A quantum dot of 20 unit cubes in three layers

Layer 1:
· · · · · ·
· · · · · ·
A B · · · ·
· · · · · ·

Layer 2:
· · · C · ·
· D E F · ·
G H I J · ·
· K L · · ·

Layer 3:
· · · · · ·
· · · M · N
· O P Q R S
· · T · · ·

Layers are stacked along z, with x to the right and y up the page. Bound the lowest eigenvalue λ of the continuum −∇² in the union of A to T, with ψ = 0 on its surface. Where is the coarse lower bound's slack?

Bounds are rounded outwards (lower ones down, upper ones up). Gaps come from the printed bounds.

Enlarging the dot lowers λ, so the enclosing 6×4×3 box gives λ ≥ π²(1/36 + 1/16 + 1/9) ≥ 1.987. The ball of the same volume 20, with a radius just under 1.6839, lies lower too (Faber–Krahn), so λ ≥ π²/1.6839² ≥ 3.480. Along a wall-to-wall chord of length ℓ, the kinetic energy is at least π²/ℓ² per unit probability. Summed over the axis-parallel chords through a point, 1/ℓ² is 1/16 + 1/9 + 1/9 = 41/144 in H; 1/16 + 1/9 + 1/4 = 61/144 in I and J; 1/9 + 1/9 + 1/4 = 17/36 in F; 1/25 + 1/4 + 1/4 = 27/50 in P and Q; 1/9 + 1/4 + 1/4 = 11/18 in L; 1/25 + 1/9 + 1 = 259/225 in O; and no less in A, B, C, D, E, G, K, M, N, R, S and T. So λ ≥ 41π²/144 ≥ 2.810.

A plane section, which costs at least its own lowest level (certified separately), can replace two of the chords. Each cube then pays for its section and for the chord normal to it.

normal | sections and their lower bounds | a cheapest cube | λ ≥
x | CFJMQ, EILPT 4.69; BDHKO 6.55; AG, NS 12.33; R 19.73 | P: 4.69 + π²/25 | 5.08
y | ABGHIJOPQRS 3.13; DEFM 9.35; KLT 9.58; C, N 19.73 | H: 3.13 + π²/9 | 4.22
z | CDEFGHIJKL 2.55; MNOPQRST 7.23; AB 12.33 | H: 2.55 + π²/9 | 3.64

The inscribed 3×2×1 box DEFHIJ gives λ ≤ 49π²/36 ≤ 13.44. A better trial state mixes the normalized ground states of four boxes, each extended by zero: u₁ on DEFHIJ (3×2×1, level 13.44), u₂ on DEHIKL (2×3×1, level 13.44), u₃ on HIJOPQ (3×1×2, level 13.44) and u₄ on ILPT (1×2×2, level 14.81). Where they overlap, (∫uᵢuⱼ, ∫∇uᵢ·∇uⱼ) is (0.656, 7.92) for u₁u₂; (0.360, 2.18) for u₁u₃; (0.136, 0.151) for u₁u₄; (0.348, 1.63) for u₂u₃; (0.291, 1.77) for u₂u₄; (0.429, 2.60) for u₃u₄. These are rounded to the safe side, and ψ = 5u₁ + 7u₂ + 10u₃ + 7u₄ has ∫ψ² ≥ 451.738 and ∫|∇ψ|² ≤ 4612.88, so λ ≤ 10.22.

Hersch's method gives each shared face its own number p, and adds p∫ψ² over that face to the energy on one side and −p∫ψ² on the other, which changes nothing in total. Each cube then separates into intervals with these Robin coefficients at their ends (∞ at walls), and λ is at least the lowest cube's level. The table gives each interval's two coefficients and its ground state, with rounded constants and coordinates measured within the cube, and adds up the exact levels, each rounded down.

cube | x ends: ground state | y | z | level ≥
A | (∞, −1.7): sinh(1.55x) | (∞, ∞): sin(πy) | (∞, −1.1): sinh(0.553z) | −2.42 + 9.86 − 0.31 = 7.13
B | (1.7, ∞): sin(2.22(1−x)) | (∞, ∞): sin(πy) | (∞, −2.8): sinh(2.78z) | 4.94 + 9.86 − 7.72 = 7.08
C | (∞, ∞): sin(πx) | (−3.5, ∞): sinh(3.49(1−y)) | (∞, ∞): sin(πz) | 9.86 − 12.21 + 9.86 = 7.51
D | (∞, 0): sin(πx/2) | (−2.3, ∞): sinh(2.25(1−y)) | (∞, ∞): sin(πz) | 2.46 − 5.06 + 9.86 = 7.26
E | (0, −0.5): cosh(0.772x) | (−1.6, ∞): sinh(1.43(1−y)) | (∞, ∞): sin(πz) | −0.60 − 2.04 + 9.86 = 7.22
F | (0.5, ∞): sin(1.84(1−x)) | (−1, 3.5): sinh(0.745(1−y) + 0.22) | (∞, 1.1): sin(2.06z) | 3.37 − 0.56 + 4.24 = 7.05
G | (∞, −2.6): sinh(2.57x) | (∞, ∞): sin(πy) | (1.1, ∞): sin(2.06(1−z)) | −6.61 + 9.86 + 4.24 = 7.49
H | (2.6, −0.2): sin(1.01x + 0.37) | (1.7, 2.3): cos(1.71y − 0.78) | (2.8, 1.7): sin(1.77z + 0.56) | 1.01 + 2.93 + 3.13 = 7.07
I | (0.2, 0.9): cos(0.959x − 0.21) | (1.2, 1.6): cos(1.50y − 0.68) | (∞, 0.9): sin(1.99z) | 0.91 + 2.23 + 3.97 = 7.11
J | (−0.9, ∞): sin(0.542(1−x)) | (∞, 1): sin(2.03y) | (∞, 0.1): sin(1.63z) | 0.29 + 4.11 + 2.66 = 7.06
K | (∞, −1): x | (∞, −1.7): sinh(1.55y) | (∞, ∞): sin(πz) | −2.42 + 9.86 = 7.44
L | (1, ∞): sin(2.03(1−x)) | (∞, −1.2): sinh(0.790y) | (∞, 0.8): sin(1.96z) | 4.11 − 0.63 + 3.83 = 7.31
M | (∞, ∞): sin(πx) | (−1.7, ∞): sinh(1.55(1−y)) | (−1.1, ∞): sinh(0.553(1−z)) | 9.86 − 2.42 − 0.31 = 7.13
N | (∞, ∞): sin(πx) | (−3.5, ∞): sinh(3.49(1−y)) | (∞, ∞): sin(πz) | 9.86 − 12.21 + 9.86 = 7.51
O | (∞, −1.1): sinh(0.553x) | (∞, ∞): sin(πy) | (−1.7, ∞): sinh(1.55(1−z)) | −0.31 + 9.86 − 2.42 = 7.13
P | (1.1, 0.8): cos(1.27x − 0.71) | (1.9, ∞): sin(2.27(1−y)) | (−0.9, ∞): sin(0.542(1−z)) | 1.62 + 5.14 + 0.29 = 7.05
Q | (−0.8, 3.5): sinh(0.230(1−x) + 0.066) | (∞, 1.7): sin(2.22y) | (−0.1, ∞): sin(1.50(1−z)) | −0.06 + 4.94 + 2.26 = 7.14
R | (−3.5, 3): cosh(3.50(1−x) + 1.3) | (∞, ∞): sin(πy) | (∞, ∞): sin(πz) | −12.26 + 9.86 + 9.86 = 7.46
S | (−3, ∞): sinh(2.98(1−x)) | (∞, 3.5): sin(2.52y) | (∞, ∞): sin(πz) | −8.91 + 6.34 + 9.86 = 7.29
T | (∞, ∞): sin(πx) | (∞, −1.9): sinh(1.80y) | (−0.8, ∞): sin(0.759(1−z)) | 9.86 − 3.24 + 0.57 = 7.19

Hence λ ≥ 7.05, set by F and P, which beats the planes' 5.08. Subdividing tightens this. Each row below uses the optimal p on its grid for the lower bound, and Rayleigh–Ritz with piecewise triquadratic functions for the upper one. Graded parts grow as 1:3:5 from both ends.

parts per side | numbers p | functions | lower | upper | gap/upper | time
1 | 27 | 55 | 7.14 | 8.57 | 17% | 9 ms
2 equal | 348 | 807 | 7.46 | 8.37 | 11% | 40 ms
4 equal | 3312 | 8239 | 7.81 | 8.27 | 5.6% | 0.6 s
4 graded | 3312 | 8239 | 7.93 | 8.24 | 3.8% | 0.6 s
6 graded | 11772 | 29975 | 8.06 | 8.22 | 1.9% | 6.3 s

With undivided cubes, the best p makes all 20 levels equal, and their Lagrange multipliers act as probabilities. On the best trial state the 20 inequalities have a total slack of 8.22 − 7.14 ≈ 1.1. The shares, uncertified, are:

cube | multiplier | trial probability | slack
I | 28.2% | 32.3% | 25.6%
H | 18.2% | 18.4% | 23.2%
P | 14.3% | 13.9% | 14.6%
J | 6.1% | 6.6% | 4.9%
L | 6.1% | 6.2% | 7.1%
Q | 5.2% | 4.1% | 6.9%
E | 4.1% | 3.8% | 2.9%
O | 3.1% | 3.4% | 2.6%
F | 3.3% | 2.5% | 3.2%
T | 3.2% | 2.5% | 1.9%
K | 2.8% | 2.4% | 2.4%
D | 1.7% | 1.7% | 1.1%
M | 1.4% | 0.8% | 1.1%
B | 1.2% | 0.7% | 1.7%
G | 0.7% | 0.5% | 0.6%
the other five together | 0.4% | 0.2% | 0.2%